Diffusion coefficient of an exclusion process whose hops depend on four neighbours

Each site of an infinite chain is empty (0) or holds a particle (1). Strings of adjacent sites change at these rates:
001000 ⇌ 000100: 1 both ways
001001 ⇌ 000101: 2 both ways
001010 ⇌ 000110: 2 both ways
011000 ⇌ 010100: 2 both ways
011001 ⇌ 010101: 2 both ways
011010 ⇌ 010110: 2 both ways
011011 ⇌ 010111: 2 both ways
101000 ⇌ 100100: 2 both ways
101001 ⇌ 100101: 2 both ways
101010 ⇌ 100110: 2 both ways
101011 ⇌ 100111: 2 both ways
111001 ⇌ 110101: 2 both ways
111010 ⇌ 110110: 2 both ways
111011 ⇌ 110111: 1 both ways
In equilibrium the sites are independent, and 0, 1 have probabilities 2/3, 1/3. Particles are conserved, so there is no gap: if nothing else is conserved, hydrodynamics predicts that a wave of small wave number k relaxes at the rate Dk². Bound the Green–Kubo coefficient D.

Bounds are rounded outwards (lower ones down, upper ones up). Percentages come from the printed bounds, and the one after “at least” is rounded down.

The density is 1/3, and the particle number's variance per site is χ = 2/9. By the Varadhan–Spohn formula, Dχ is the infimum of ΣPc(d + δG)². The sum is over the forward moves, of probability P, rate c and particle displacement d, and δG is the change in any weighted count G of local patterns. G = 0 gives Dχ ≤ (32/729) + (16/729)(2) + (16/729)(2) + (16/729)(2) + (8/729)(2) + (8/729)(2) + (4/729)(2) + (16/729)(2) + (8/729)(2) + (8/729)(2) + (4/729)(2) + (4/729)(2) + (4/729)(2) + (2/729) = 86/243, so D ≤ 43/27.

Upper bounds. Let N count a pattern, with * for any site. Scaling one count optimally removes b²/A, where b = ΣPc·d·δG and A = ΣPc·δG². For G = N(1*11) − N(11*1), the flux Pc splits by (d, δG) as (1, −1): 352/6561, (1, 0): 470/2187, (1, 1): 160/2187, (1, 2): 80/6561. The distinct gains from a pattern of up to 5 sites that contains no 0, alone or less its mirror image:
G | b | A | D ≤
N(1*11) | 16/729 | 568/6561 | 1.568
N(1**11) | 8/2187 | 880/6561 | 1.593
N(1*111) | 8/729 | 592/19683 | 1.575
N(1*11) − N(11*1) | 32/729 | 128/729 | 1.544
N(1**11) − N(11**1) | 16/2187 | 0.1374 | 1.591
N(1*111) − N(111*1) | 16/729 | 0.04525 | 1.545
Together, N(1*11) − N(11*1), N(1**11) − N(11**1) and N(1*111) − N(111*1) have A = [[10368,−3744,2016], [−3744,8112,1104], [2016,1104,2672]]/59049 and b = (32/729, 16/2187, 16/729). The weights −A⁻¹b = (−0.254, −0.138, −0.236) remove b·A⁻¹b, and give D ≤ 1.515.

Lower bounds. Take other reversible rates a, of either sign, on the same moves, such that forward minus backward rates in a window equal h(window less its last site) − h(window less its first). Then ΣPa·δG = 0 for every G, and Cauchy–Schwarz gives Dχ ≥ (ΣPad)²/Σ(Pa²/c).
With each rule padded to 6 sites, take a = 2 for 001000→000100, 3 for 001001→000101, 5 for 001010→000110, 5 for 011000→010100, 6 for 011001→010101, 2 for 011010→010110, −3 for 011011→010111, 3 for 101000→100100, 4 for 101001→100101, 6 for 101010→100110, 1 for 101011→100111, 1 for 111001→110101, −3 for 111010→110110, −8 for 111011→110111. Then h = 2[**1**] + [**1*1] + 3[**11*] − 6[**111] − [*1**1] − 2[*1*1*] + 6[*1*11] + 3[*11**] − 6[*111*] − [1**1*] + [1*1**] + 6[11*1*] − 6[111**], where brackets test a pattern. So Dχ ≥ (16/27)²/(1208/729), and D ≥ 144/151.

Optimizing over all patterns, or all such rates, within a window:
sites | independent choices of a | D ≥ | D ≤ | seconds
2 | – | – | 1.593 | <0.01
3 | – | – | 1.593 | <0.01
4 | – | – | 1.544 | <0.01
5 | – | – | 1.515 | 0.01
6 | 3 | 0.9539 | 1.419 | 0.03
7 | – | – | 1.386 | 0.2
8 | 7 | 1.005 | 1.369 | 0.6
10 | 23 | 1.062 | – | 1

So 1.062 ≤ D ≤ 1.369, a width of 22% of the upper bound. The uncorrelated estimate G = 0 is too high by at least 16%. With the same rates at other densities (a on 8 sites, G on 7):
density | bound from G = 0 | D ≥ | D ≤
1/19 | 1.185 | 1.178 | 1.180
1/7 | 1.400 | 1.337 | 1.359
3/5 | 1.615 | 0.7272 | 1.357
9/11 | 1.463 | 1.345 | 1.394